A local average in the Blume–Emery–Griffiths model on the hyperoctagon lattice

The infinite hyperoctagon lattice has sites A, B, C and D in each cell (x,y,z). The bonds are A–B, A–C(1,0,0), A–D(0,0,−1), B–C, B–D, C–D(0,1,0) and their translates, where a bare letter means cell 0. Each site has a spin σ = +1, 0 or −1. The Boltzmann weight has a factor (2/3)^(−σᵢ²σⱼ² + σᵢσⱼ) for each bond and (1/2)^(σᵢ²) for each site. Bound ⟨σᵢ²⟩ on site D, averaged over the lattice's symmetries, in any periodic Gibbs state.

Bounds are rounded outwards (lower ones down, upper ones up), and the gaps between them come from the printed numbers.

Averaging over lattice symmetries and reversing all spins keeps a state Gibbs. In a Gibbs state any finite set of free sites has Boltzmann probabilities given its boundary (the Dobrushin–Lanford–Ruelle equations), but the boundary's distribution is unknown. So any quantity's average lies between its least and greatest conditional mean, and terms that average to zero by symmetry may be added to it first. The tables give these conditional means, with one boundary state for each distinct row of means, and in each ⟨X⟩ is the wanted average.

Let site 0 = A be free, with the boundary 1 = B, 2 = C(1,0,0), 3 = D(0,0,−1). Take X = σ₀² and Y = (σ₁² + σ₂² + σ₃²)/3. By symmetry ⟨X⟩ = ⟨Y⟩.
boundary | odds +:0:− | X | Y | X + (2/5)(X − Y) | X + (14/29)(X − Y)
+++ | 64:128:729 | 793/921 | 1 | 0.805 | 0.79393
++0 | 16:32:81 | 97/129 | 2/3 | 0.786 | 0.793
++− | 36:32:81 | 117/149 | 1 | 521/745 | 0.682
+00 | 4:8:9 | 13/21 | 1/3 | 0.733 | 0.757
+0− | 9:8:9 | 9/13 | 2/3 | 0.703 | 0.705
000 | 1:2:1 | 1/2 | 0 | 0.700 | 0.741
X + (2/5)(X − Y) is least at ++−, so ⟨X⟩ ≥ 521/745. X + (14/29)(X − Y) is greatest at +++, so ⟨X⟩ ≤ 0.7940.

Let sites 0 = A and 1 = B be free, with the boundary 2 = C(1,0,0), 3 = D(0,0,−1), 4 = C, 5 = D. Take X = (σ₀² + σ₁²)/2, Y = (σ₂² + σ₃² + σ₄² + σ₅²)/4, V = (σ₀σ₄ + σ₀σ₅ + σ₁σ₂ + σ₁σ₃)/4 and W = (σ₂σ₃ + σ₄σ₅)/2. By symmetry ⟨X⟩ = ⟨Y⟩ and ⟨V⟩ = ⟨W⟩.
boundary | X | Y | V | W | X + (11/42)(X − Y) + (1/66)(V − W) | X + (3/11)(X − Y) + (1/15)(V − W)
++++ | 0.79236 | 1 | −0.42176 | 1 | 0.7164 | 0.641
+++0 | 407/549 | 3/4 | −45/244 | 1/2 | 0.729 | 0.693
+++− | 0.7903 | 1 | 0.0823 | 0 | 0.737 | 0.739
++00 | 0.697 | 1/2 | 0.064 | 1/2 | 0.742 | 0.722
++0− | 0.770 | 3/4 | 0.348 | 1/2 | 0.773 | 0.765
++−− | 0.83594 | 1 | 0.64645 | 1 | 0.788 | 0.76763
+0+0 | 121/177 | 1/2 | −35/354 | 0 | 0.730 | 0.727
+0+− | 0.7284 | 3/4 | 75/3692 | −1/2 | 0.731 | 0.757
+000 | 253/401 | 1/4 | 25/1604 | 0 | 0.731 | 0.736
+00− | 0.701 | 1/2 | 0.166 | 0 | 0.756 | 0.767
+−+− | 0.76323 | 1 | 0 | −1 | 0.7164 | 0.765
+−00 | 169/253 | 1/2 | 0 | −1/2 | 0.720 | 0.747
0000 | 21/37 | 0 | 0 | 0 | 53/74 | 0.722
X + (11/42)(X − Y) + (1/66)(V − W) is least at 0000, so ⟨X⟩ ≥ 53/74. X + (3/11)(X − Y) + (1/15)(V − W) is greatest at ++−−, so ⟨X⟩ ≤ 0.7677.

Using every such identity gives a linear program for the boundary states' probabilities. Each row below adds one set of free sites, which replaces any that it contains. Gaps are relative to |⟨σᵢ²⟩ − 2/3|, the distance from random states, which is 0.0748 at the last row's midpoint.
region added | unknowns | ⟨σᵢ²⟩ ≥ | ⟨σᵢ²⟩ ≤ | gap | time
each single site | 6 | 0.699 | 0.794 | 127% | <0.01 s
A, B | 17 | 0.721 | 0.764 | 57% | <0.01 s
A, B, C | 70 | 0.731 | 0.753 | 29% | 0.03 s
A, B, C, D | 76 | 0.734 | 0.753 | 25% | 0.04 s
A, B, A(1,0,0), B(1,0,0), C(1,0,0) | 650 | 0.734 | 0.749 | 20% | 4 s

In row 3, the range is [0.632, 0.810] from one region and its own symmetries alone, [0.724, 0.766] with identities between single sites and [0.731, 0.753] with those between pairs. With the weight (2/3)^(σᵢσⱼ) changed to w^(σᵢσⱼ), row 3 gives [0.839, 0.971] at w = 1/3, [0.776, 0.873] at w = 1/2, [0.708, 0.711] at w = 4/5 and [0.700, 0.701] at w = 7/8.